Local energies for the Bose–Hubbard model on a graph of seven sites and nine bonds

The bonds ⟨ij⟩ are 1–2, 2–3, 2–4, 2–5, 3–4, 3–5, 4–5, 4–6, 5–7. N bosons have H = −Σ t(bᵢ†bⱼ + bⱼ†bᵢ) + Σ U nᵢ(nᵢ − 1)/2. Enclose the lowest eigenvalue E₀ for
  (a) N = 2; t = 1; U = 3
  (b) N = 2; t = 3 on 1–2, 4–6, 5–7 and 2 elsewhere; U = 2 on sites 1, 6, 7 and 1 elsewhere
  (c) N = 2; t = 2 on 2–4, 2–5, 4–5 and 1 elsewhere; U = −1 on sites 2, 4, 5 and 20 elsewhere

Bounds are rounded outwards (lower ones down, upper ones up). Percentages come from the rounded numbers as printed.

(a) Use the symmetric wavefunction ψ of the N positions, labelled by the sites' occupations. A hop from a site with n bosons then carries a factor n. No off-diagonal element is positive, so by Perron–Frobenius some ground state is nonnegative and has every symmetry. Up to the site permutations (1 6 7)(2 4 5) and (1 6)(2 4), the amplitudes (with their weights) are ψ₁ on 2000000 (3), ψ₂ on 1100000 (6), ψ₃ on 1010000 (6), ψ₄ on 1001000 (12), ψ₅ on 1000010 (6), ψ₆ on 0200000 (3), ψ₇ on 0110000 (6), ψ₈ on 0101000 (6), ψ₉ on 0020000 (1). The weight w counts the configurations that share an amplitude, times N!/Π nᵢ!. H is symmetric for the squared norm Σ wψ², and ⟨H⟩ = Σ wψ(Hψ)/Σ wψ². On the amplitudes, H acts as
  (Hψ)₁ = 3ψ₁ − 2ψ₂
  (Hψ)₂ = −ψ₁ − ψ₃ − 2ψ₄ − ψ₆
  (Hψ)₃ = −ψ₂ − 2ψ₄ − ψ₇
  (Hψ)₄ = −ψ₂ − ψ₃ − ψ₄ − ψ₅ − ψ₈
  (Hψ)₅ = −2ψ₄
  (Hψ)₆ = −2ψ₂ + 3ψ₆ − 2ψ₇ − 4ψ₈
  (Hψ)₇ = −ψ₃ − ψ₆ − 2ψ₇ − 2ψ₈ − ψ₉
  (Hψ)₈ = −2ψ₄ − 2ψ₆ − 2ψ₇ − 2ψ₈
  (Hψ)₉ = −6ψ₇ + 3ψ₉
The row sums are 1, −5, −4, −5, −2, −5, −7, −8, −3, so E₀ ≥ −8 (Gershgorin).

For any positive ψ, the lowest level is a weighted average of the entry-by-entry ratios Hψ/ψ, as the overlap of ψ with that nonnegative ground state shows. So the least ratio is a lower bound (Barta), while ⟨H⟩ is an upper bound. ψ = (1, 2, 2, 2, 1, 4, 5, 5, 4) gives Hψ = (−1, −11, −11, −12, −4, −22, −30, −32, −18), with ratios −1, −5.5, −5.5, −6, −4, −5.5, −6, −6.4, −4.5. The least gives E₀ ≥ −32/5 = −6.4, and ⟨H⟩ = (−3 − 132 − 132 − 288 − 24 − 264 − 900 − 960 − 72)/(3 + 24 + 24 + 48 + 6 + 48 + 150 + 150 + 16) = −2775/469 ≤ −5.9168.

ψ = (2, 6, 7, 7, 3, 13, 17, 18, 12) gives Hψ = (−6, −36, −37, −41, −14, −79, −102, −110, −66), with ratios of about −3, −6, −5.29, −5.86, −4.67, −6.08, −6, −6.11, −5.5. The least gives E₀ ≥ −55/9 ≥ −6.1112, and ⟨H⟩ = (−36 − 1296 − 1554 − 3444 − 252 − 3081 − 10404 − 11880 − 792)/(12 + 216 + 294 + 588 + 54 + 507 + 1734 + 1944 + 144) ≤ −5.9601.

Hence −6.1112 ≤ E₀ ≤ −5.9601, a gap of 2.5% of the trial energy's depth below the best unsymmetrized configuration (at 0). Numerically (uncertified) E₀ ≈ −5.9748, so the lower bound has 90% of the slack.

(b) Now
  (Hψ)₁ = 2ψ₁ − 6ψ₂
  (Hψ)₂ = −3ψ₁ − 2ψ₃ − 4ψ₄ − 3ψ₆
  (Hψ)₃ = −2ψ₂ − 4ψ₄ − 3ψ₇
  (Hψ)₄ = −2ψ₂ − 2ψ₃ − 2ψ₄ − 3ψ₅ − 3ψ₈
  (Hψ)₅ = −6ψ₄
  (Hψ)₆ = −6ψ₂ + ψ₆ − 4ψ₇ − 8ψ₈
  (Hψ)₇ = −3ψ₃ − 2ψ₆ − 4ψ₇ − 4ψ₈ − 2ψ₉
  (Hψ)₈ = −6ψ₄ − 4ψ₆ − 4ψ₇ − 4ψ₈
  (Hψ)₉ = −12ψ₇ + ψ₉
The row sums are −4, −12, −9, −12, −6, −17, −15, −18, −11, so E₀ ≥ −18.

ψ = (2, 3, 3, 3, 2, 6, 5, 6, 4) gives Hψ = (−14, −42, −33, −42, −18, −80, −73, −86, −56), with ratios of about −7, −14, −11, −14, −9, −13.33, −14.6, −14.33, −14. The least gives E₀ ≥ −73/5 = −14.6, and ⟨H⟩ = (−84 − 756 − 594 − 1512 − 216 − 1440 − 2190 − 3096 − 224)/(12 + 54 + 54 + 108 + 24 + 108 + 150 + 216 + 16) = −5056/371 ≤ −13.6280.

ψ = (4, 9, 8, 9, 4, 19, 17, 20, 14) gives Hψ = (−46, −121, −105, −124, −54, −263, −238, −278, −190), with ratios of about −11.5, −13.44, −13.125, −13.78, −13.5, −13.84, −14, −13.9, −13.57. The least gives E₀ ≥ −14, and ⟨H⟩ = (−552 − 6534 − 5040 − 13392 − 1296 − 14991 − 24276 − 33360 − 2660)/(48 + 486 + 384 + 972 + 96 + 1083 + 1734 + 2400 + 196) ≤ −13.7992.

Hence −14 ≤ E₀ ≤ −13.7992, a gap of 1.5% of the trial energy's depth below the best unsymmetrized configuration (at 0). Numerically E₀ ≈ −13.8069, so the lower bound has 96% of the slack.

(c) Now
  (Hψ)₁ = 20ψ₁ − 2ψ₂
  (Hψ)₂ = −ψ₁ − ψ₃ − 4ψ₄ − ψ₆
  (Hψ)₃ = −ψ₂ − 2ψ₄ − ψ₇
  (Hψ)₄ = −2ψ₂ − ψ₃ − 2ψ₄ − ψ₅ − ψ₈
  (Hψ)₅ = −2ψ₄
  (Hψ)₆ = −2ψ₂ − ψ₆ − 2ψ₇ − 8ψ₈
  (Hψ)₇ = −ψ₃ − ψ₆ − 4ψ₇ − 2ψ₈ − ψ₉
  (Hψ)₈ = −2ψ₄ − 4ψ₆ − 2ψ₇ − 4ψ₈
  (Hψ)₉ = −6ψ₇ + 20ψ₉
The row sums are 18, −7, −4, −7, −2, −13, −9, −12, 14, so E₀ ≥ −13.

ψ = (1, 2, 1, 2, 1, 6, 3, 6, 1) gives Hψ = (16, −16, −9, −16, −4, −64, −32, −58, 2), with ratios of about 16, −8, −9, −8, −4, −10.67, −10.67, −9.67, 2. The least gives E₀ ≥ −32/3 ≥ −10.6667, and ⟨H⟩ = (48 − 192 − 54 − 384 − 24 − 1152 − 576 − 2088 + 2)/(3 + 24 + 6 + 48 + 6 + 108 + 54 + 216 + 1) = −2210/233 ≤ −9.4849.

ψ = (1, 3, 2, 3, 1, 13, 7, 12, 2) gives Hψ = (14, −28, −16, −27, −6, −129, −69, −120, −2), with ratios of about 14, −9.33, −8, −9, −6, −9.92, −9.86, −10, −1. The least gives E₀ ≥ −10, and ⟨H⟩ = (42 − 504 − 192 − 972 − 36 − 5031 − 2898 − 8640 − 4)/(3 + 54 + 24 + 108 + 6 + 507 + 294 + 864 + 4) ≤ −9.7827.

Hence −10 ≤ E₀ ≤ −9.7827, a gap of 2.5% of the trial energy's depth below the best unsymmetrized configuration (at −1). Numerically E₀ ≈ −9.8464, so the lower bound has 71% of the slack.